Is the CCSD density matrix that of any state? Mercaptophosphaethyne (HSCP) with C–S at 3.4 Å, (10e, 9o)

The model geometry is planar Cs, with these bond lengths in Å: C–P 1.55; C–S 1.68; S–H 1.33. Angles: P–C–S 180°, H–S–C 100°. From there C–S is set to 3.4 Å, the pieces moving rigidly. H is the Coulomb Hamiltonian of 10 electrons in the 9 natural orbitals of a ¹A′ CASSCF/def2-SVP solution, with 14 inner orbitals (11 a′, 3 a″) kept full. This finite model is defined by its integrals in double precision, and its lower bounds say nothing about the continuum.

Orbitals (Cs labels; main atomic weights):
1 (a′): σ(S–H); S 3p 56%, H 1s 42%
2 (a′): mixed; P 3p 44%, P 3s 29%
3 (a′): in-plane π(C–P); P 3p 51%, C 2p 48%
4 (a″): π(C–P); P 3p 51%, C 2p 48%
5 (a′): σ(C–S); S 3p 49%, C 2p 34%
6 (a′): σ*(C–S); S 3p 51%, C 2p 31%
7 (a″): π*(C–P); C 2p 52%, P 3p 48%
8 (a′): in-plane π*(C–P); C 2p 51%, P 3p 49%
9 (a′): σ*(S–H); H 1s 51%, S 3p 38%

The determinant Φ with occupations |222220000⟩ lies at −776.1425 hartree. E is H's lowest singlet eigenvalue, in millihartree (mEh) from there, and −E will be called the correlation energy. Which positivity conditions do the CCSD moments break, and does that take the CCSD energy below E?

Energy bounds are rounded outwards (lower ones down, upper ones up), and the Hartree–Fock, MP2, CCSD and CCSD(T) energies towards E. The bounds' gaps, and the percentages that follow, come from the printed numbers.

⟨H⟩ is linear in the one- and two-electron density matrices (the moments), so its minimum under conditions that every state obeys is a lower bound, here certified in interval arithmetic. The minimizing moments are called the optimum. With annihilators a, occupations n = a†a and their total N, ⟨B†B⟩ ≥ 0 for any linear combination B of monomials aa (D), a†a† (Q) or a†a (G). For aaa (T1) or a†aa (T2), the three-electron terms cancel in ⟨B†B + BB†⟩ ≥ 0. The moments are spin-invariant, and obey the sum rules ⟨X(N − 10)⟩ = ⟨XS_z⟩ = 0 for X = 1 or a†a.

Full CI (2,744 ¹A′ functions) gives a state Ψ with the leading weights |222220000⟩ 0.574, |222202000⟩ 0.282, |221120110⟩ 0.017, |222020200⟩ 0.016, |220220020⟩ 0.016, |221211010⟩ 0.015. Ψ proves E ≤ −238.545 and is numerically exact, so a lower bound's gap to that is its own slack. MP2, CCSD (iterated from the CISD amplitudes) and CCSD(T) are floating-point values for the same H, on the restricted Hartree–Fock solution that Φ relaxes to. Its HOMO–LUMO gap is 0.23 hartree. In mEh from Φ, it lies at −1.838, MP2 at −174.779, CCSD at −233.299 and CCSD(T) at −241.834.

The CCSD moments are symmetrized matrix elements between its left (Λ) and right states. They obey the sum rules and give its energy, but since the two states differ, squares need not be positive. Like the optima, they are uncertified. In this selection, n with no arrow counts both spins, and S is an orbital's spin.
rounded mean of | Ψ | CCSD | DQG+T1+T2 | DQG
n₁ | 1.977 | 1.977 | 1.977 | 1.974
n₂ | 1.972 | 1.985 | 1.970 | 1.953
n₃, n₄ | 1.891 | 1.883 | 1.886 | 1.856
n₅ | 1.331 | 1.321 | 1.332 | 1.369
n₆ | 0.684 | 0.684 | 0.685 | 0.713
n₇, n₈ | 0.116 | 0.122 | 0.120 | 0.127
n₉ | 0.023 | 0.023 | 0.023 | 0.026
a†₆↑a†₆↓a₅↓a₅↑ | −0.446 | −0.443 | −0.444 | −0.424
a†₇↑a†₇↓a₄↓a₄↑ | −0.161 | −0.167 | −0.162 | −0.166
a†₈↑a†₈↓a₃↓a₃↑ | −0.161 | −0.167 | −0.162 | −0.166
S₃·S₄ | −0.013 | −0.016 | −0.014 | −0.013
S₃·S₈ | −0.013 | −0.004 | −0.013 | −0.020

An eigenvalue is the least value of a condition's mean square over B with coefficients of norm 1. For the CCSD moments:
condition | eigenvalue | its operator B
D | −0.0051 | 0.69 a₈↓a₆↑ − 0.69 a₈↑a₆↓ − 0.15 a₅↓a₃↑ + 0.15 a₅↑a₃↓ + …
Q | −0.0060 | 0.68 a†₃↑a†₅↓ − 0.68 a†₃↓a†₅↑ − 0.15 a†₆↑a†₈↓ + 0.15 a†₆↓a†₈↑ − 0.10 a†₂↑a†₈↓ + …
G | −0.0079 | 0.57 a†₅↑a₇↑ + 0.57 a†₅↓a₇↓ − 0.38 a†₄↑a₆↑ − 0.38 a†₄↓a₆↓ + 0.12 a†₆↑a₄↑ + …
T1 | −0.0049 | 0.69 a₈↑a₆↓a₂↑ − 0.49 a₈↓a₆↑a₂↑ − 0.28 a₆↓a₆↑a₃↑ − 0.21 a₅↓a₅↑a₃↑ − 0.20 a₈↑a₆↑a₂↓ + …
T2 | −0.028 | 0.55 a†₅↓a₆↓a₆↑ − 0.41 n₆↑a₅↑ − 0.41 n₆↓a₅↑ + 0.34 n₅↓a₅↑ − 0.18 n₈↓a₅↑ + …

CCSD violates D, for example on orbitals 5 [σ(C–S)] and 6 [σ*(C–S)]. Take B₁ = a₅↓a₅↑ and B₂ = a₆↓a₆↑.
rounded mean of | Ψ | CCSD
B₁†B₁ = n₅↑n₅↓ | 0.6452 | 0.6297
B₂†B₂ = n₆↑n₆↓ | 0.3195 | 0.3091
B₁†B₂ = a†₅↑a†₅↓a₆↓a₆↑ | −0.4463 | −0.4428
In the last column the cross term's size exceeds the Cauchy–Schwarz limit √(0.6297×0.3091) = 0.4412. For B = 2B₁ + 3B₂, ⟨B†B⟩ = 4×0.6297 + 9×0.3091 − 12×0.4428 = −0.0129, against 0.1007 in Ψ.

CCSD violates Q, for example on orbitals 5 [σ(C–S)] and 6 [σ*(C–S)]. Take B₁ = a†₆↑a†₆↓ and B₂ = a†₅↑a†₅↓.
rounded mean of | Ψ | CCSD
B₁†B₁ = (1−n₆↑)(1−n₆↓) = 1 − n₆↑ − n₆↓ + n₆↑n₆↓ | 0.6357 | 0.6252
B₂†B₂ = (1−n₅↑)(1−n₅↓) = 1 − n₅↑ − n₅↓ + n₅↑n₅↓ | 0.3141 | 0.3091
B₁†B₂ = a₆↓a₆↑a†₅↑a†₅↓ = a†₅↑a†₅↓a₆↓a₆↑ | −0.4463 | −0.4428
In the last column the cross term's size exceeds the Cauchy–Schwarz limit √(0.6252×0.3091) = 0.4396. For B = 2B₁ + 3B₂, ⟨B†B⟩ = 4×0.6252 + 9×0.3091 − 12×0.4428 = −0.0309, against 0.0141 in Ψ.

CCSD violates G, for example on orbitals 4 [π(C–P)], 5 [σ(C–S)], 6 [σ*(C–S)] and 7 [π*(C–P)]. Take B₁ = a†₇↑a₅↑, B₂ = a†₇↓a₅↓ and B₃ = a†₄↑a₆↑.
rounded mean of | Ψ | CCSD
B₁†B₁ = n₅↑(1−n₇↑) = n₅↑ − n₅↑n₇↑ | 0.6308 | 0.6108
B₂†B₂ = n₅↓(1−n₇↓) = n₅↓ − n₅↓n₇↓ | 0.6308 | 0.6108
B₃†B₃ = (1−n₄↑)n₆↑ = n₆↑ − n₄↑n₆↑ | 0.0234 | 0.0120
B₁†B₂ = a†₅↑a₇↑a†₇↓a₅↓ = −a†₅↑a†₇↓a₇↑a₅↓ | 0.0049 | 0.0088
B₁†B₃ = a†₅↑a₇↑a†₄↑a₆↑ = a†₄↑a†₅↑a₇↑a₆↑ | −0.0241 | −0.0427
B₂†B₃ = a†₅↓a₇↓a†₄↑a₆↑ = a†₄↑a†₅↓a₇↓a₆↑ | −0.0663 | −0.0889
For B = B₁ + 2B₂ + 11B₃, the last column gives ⟨B†B⟩ = 0.6108 + 4×0.6108 + 121×0.0120 + 4×0.0088 − 22×0.0427 − 44×0.0889 = −0.3098, against 2.5576 in Ψ.

CCSD violates T1, for example on orbitals 2 [mixed], 5 [σ(C–S)] and 6 [σ*(C–S)]. Take B₁ = a₅↓a₅↑a₂↑ and B₂ = a₆↓a₆↑a₂↑ (braces are anticommutators).
rounded mean of | Ψ | CCSD
{B₁†, B₁} = n₂↑n₅↑n₅↓ + (1−n₂↑)(1−n₅↑)(1−n₅↓) = 1 − n₂↑ − n₅↑ − n₅↓ + n₂↑n₅↑ + n₂↑n₅↓ + n₅↑n₅↓ | 0.6385 | 0.6223
{B₂†, B₂} = n₂↑n₆↑n₆↓ + (1−n₂↑)(1−n₆↑)(1−n₆↓) | 0.3187 | 0.3143
{B₁†, B₂} = [n₂↑ + (1−n₂↑)]a†₅↑a†₅↓a₆↓a₆↑ = a†₅↑a†₅↓a₆↓a₆↑ | −0.4463 | −0.4428
In the last column the cross term's size exceeds the Cauchy–Schwarz limit √(0.6223×0.3143) = 0.4423. For B = 5B₁ + 7B₂, ⟨B†B + BB†⟩ = 25×0.6223 + 49×0.3143 − 70×0.4428 = −0.0378, against 0.3378 in Ψ.

CCSD violates T2, for example on orbitals 4 [π(C–P)], 5 [σ(C–S)] and 6 [σ*(C–S)]. Take B₁ = n₄↑a₅↑, B₂ = a†₅↓a₆↓a₆↑, B₃ = n₆↑a₅↑ and B₄ = n₆↓a₅↑, with {B₁†, B₂} = 0.
rounded mean of | Ψ | CCSD
{B₁†, B₁} = n₄↑n₅↑ + n₄↑(1−n₅↑) = n₄↑ | 0.9454 | 0.9415
{B₂†, B₂} = (1−n₅↓)n₆↑n₆↓ + n₅↓(1−n₆↑)(1−n₆↓) | 0.9519 | 0.9341
{B₃†, B₃} = n₅↑n₆↑ + (1−n₅↑)n₆↑ | 0.3419 | 0.3420
{B₄†, B₄} = n₅↑n₆↓ + (1−n₅↑)n₆↓ | 0.3419 | 0.3420
{B₁†, B₃} = n₄↑n₅↑n₆↑ + n₄↑(1−n₅↑)n₆↑ = n₄↑n₆↑ | 0.3185 | 0.3300
{B₁†, B₄} = n₄↑n₅↑n₆↓ + n₄↑(1−n₅↑)n₆↓ = n₄↑n₆↓ | 0.3218 | 0.3384
{B₂†, B₃} = a†₆↑a₆↑a₅↑a†₆↑a†₆↓a₅↓ = −a†₆↑a†₆↓a₅↓a₅↑ | 0.4463 | 0.4428
{B₂†, B₄} = a†₆↓a₆↓a₅↑a†₆↑a†₆↓a₅↓ = −a†₆↑a†₆↓a₅↓a₅↑ | 0.4463 | 0.4428
{B₃†, B₄} = n₅↑n₆↑n₆↓ + (1−n₅↑)n₆↑n₆↓ = n₆↑n₆↓ | 0.3195 | 0.3091
For B = 3B₁ + 4B₂ − 4B₃ − 5B₄, the last column gives ⟨B†B + BB†⟩ = 9×0.9415 + 16×0.9341 + 16×0.3420 + 25×0.3420 − 24×0.3300 − 30×0.3384 − 32×0.4428 − 40×0.4428 + 40×0.3091 = −0.1485, against 1.1053 in Ψ.

The lower bounds L are:
conditions | L | gap over −E | seconds
DQ | −1630.108 | 583% | 1.0
DQG | −258.947 | 8.6% | 1.4
DQG+T1 | −246.613 | 3.4% | 2.7
DQG+T1+T2 | −240.272 | 0.72% | 17
Each comes with an identity ⟨H⟩ − L = a sum of squares, which holds for any moments that obey the sum rules. Split by condition, the certificates found give, in mEh:
certificate | moments | D | Q | G | T1 | T2 | rounding | ⟨H⟩ − L
DQ | Ψ | 298.342 | 1093.220 | – | – | – | 0.001 | 1391.563
DQ | CCSD | 290.214 | 1106.596 | – | – | – | −0.001 | 1396.809
DQG | Ψ | 1.379 | 4.046 | 14.976 | – | – | 0.001 | 20.402
DQG | CCSD | 0.934 | 4.244 | 20.470 | – | – | 0.000 | 25.648
DQG+T1 | Ψ | 0.296 | 0.883 | 3.271 | 3.617 | – | 0.001 | 8.068
DQG+T1 | CCSD | 0.110 | 0.394 | 8.966 | 3.845 | – | −0.001 | 13.314
DQG+T1+T2 | Ψ | 0.000 | 0.048 | 0.692 | 0.003 | 0.983 | 0.001 | 1.727
DQG+T1+T2 | CCSD | −0.003 | −0.217 | 3.537 | 0.068 | 3.590 | −0.002 | 6.973

CCSD is at least 5.246 mEh above E (about 2.2% of −E), although no state has its moments. Only DQG+T1+T2 shows that CCSD(T) is below E, and puts it at least 1.562 mEh below (about 0.65% of −E). MP2 is at least 63.766 mEh above E (about 27% of −E).